Stability against breakup of a negative biexciton with hole mass 10 and electron masses 2, 2 and 1

Five point charges move in continuous three-dimensional space, with H = Σ pᵢ²/2mᵢ + Σᵢ<ⱼ qᵢqⱼ/rᵢⱼ and ħ = 1. Particles 1 to 5 have charges +1, +1, −1, −1, −1 and masses 10, 10, 2, 2, 1. E is the bottom of the spectrum, at zero total momentum, with identical particles symmetric in space. Labels such as 13 name groups of particles. Is there a bound state, and by how much?

All bounds are rounded outwards (lower ones down, upper ones up). Percentages come from the printed numbers and, except the first trial function's, are rounded down.

By the HVZ theorem the continuum starts at the lowest breakup into two fragments. A trial energy proves binding only against lower bounds on those. A fragment with no attraction counts as 0, and a pair with attraction −g/r and ν = 1/mᵢ + 1/mⱼ has −g²/(2ν). Triples are bounded below by a verified local energy (Barta) or by their pairs, and quadruples by a splitting into triples or by H₂'s clamped-nuclei curve. Upper bounds come from Gaussians or from their own breakups. Rounded outwards:
13, 14, 23, 24: g = 1, ν = 0.6, energy [−0.833334, −0.833333]
15, 25: g = 1, ν = 1.1, energy [−0.454546, −0.454545]
123, 124: [−0.904930, −0.901558], at least 8.1% below its pair 13
125: [−0.503270, −0.501799], at least 10% below its pair 15
134, 234: [−0.877880, −0.872989], at least 4.7% below its pair 13
135, 145, 235, 245: [−0.834810, −0.833333], not shown to be below its pair 13
1234: [−1.899880, −1.762156]
1235, 1245: [−1.616446, −1.371528]
1345, 2345: [−1.063971, −0.872989]

The breakups, up to symmetry, are:
fragments | their charges | energy
1234 + 5 | 0, −1 | [−1.899880, −1.762156]
135 + 24 | −1, 0 | [−1.668144, −1.666666]
1235 + 4 | 0, −1 | [−1.616446, −1.371528]
134 + 25 | −1, 0 | [−1.332426, −1.327534]
123 + 45 | +1, −2 | [−0.904930, −0.901558]
1345 + 2 | −2, +1 | [−1.063971, −0.872989]
125 + 34 | +1, −2 | [−0.503270, −0.501799]
345 + 12 | −3, +2 | 0
The lowest is 1234 + 5.

A first trial function is exp(−Σ aᵢⱼrᵢⱼ²), with a₁₃ = a₁₄ = a₂₃ = a₂₄ = 0.34, a₁₅ = a₂₅ = 0.0016 and the rest zero. Its kinetic energy is (3/2)Σaν ≈ (3/2)(4 × 0.34 × 0.6 + 2 × 0.0016 × 1.1) ≈ 1.229. Each ⟨1/r⟩ is √(8/(πΩ)), where Ω is the pair's resistance in a network of conductances aᵢⱼ: Ω₁₂ = 2.934, Ω₁₃ = Ω₁₄ = Ω₂₃ = Ω₂₄ = 2.204, Ω₁₅ = Ω₂₅ = 313.2, Ω₃₄ = 2.941, Ω₃₅ = Ω₄₅ = 314.0. The potential energy is 0.9316 − 4 × 1.075 − 2 × 0.09017 + 0.9305 + 2 × 0.09005 ≈ −2.438. The total, about −1.209, is 36% short of −1.899880.

Sums of such Gaussians, symmetrized and with every aᵢⱼ locally optimized as a random search adds terms, under a growing cap on their widths, give in ball arithmetic the upper bounds U. Margins are relative, and rounded down.
Gaussians | U | margin below −1.899880 | below −1.762156 (no proof) | seconds
1 | −1.5400 | −19.0% | −12.7% | 0.1
4 | −1.7153 | −9.72% | −2.66% | 0.5
12 | −1.7548 | −7.64% | −0.418% | 1.4
35 | −1.760857 | −7.32% | −0.0738% | 3.0
100 | −1.762013 | −7.26% | −0.00812% | 8.3
300 | −1.762124 | −7.26% | −0.00182% | 44

The best U stays 3.2×10⁻⁵ above the fragments' upper bound, with ⟨r₃₅⟩ = 150 in the last trial state. So no binding is found, though these bounds don't exclude it. A separate splitting of H into triples gives E ≥ −2.7630, so the binding energy is at most 1.01.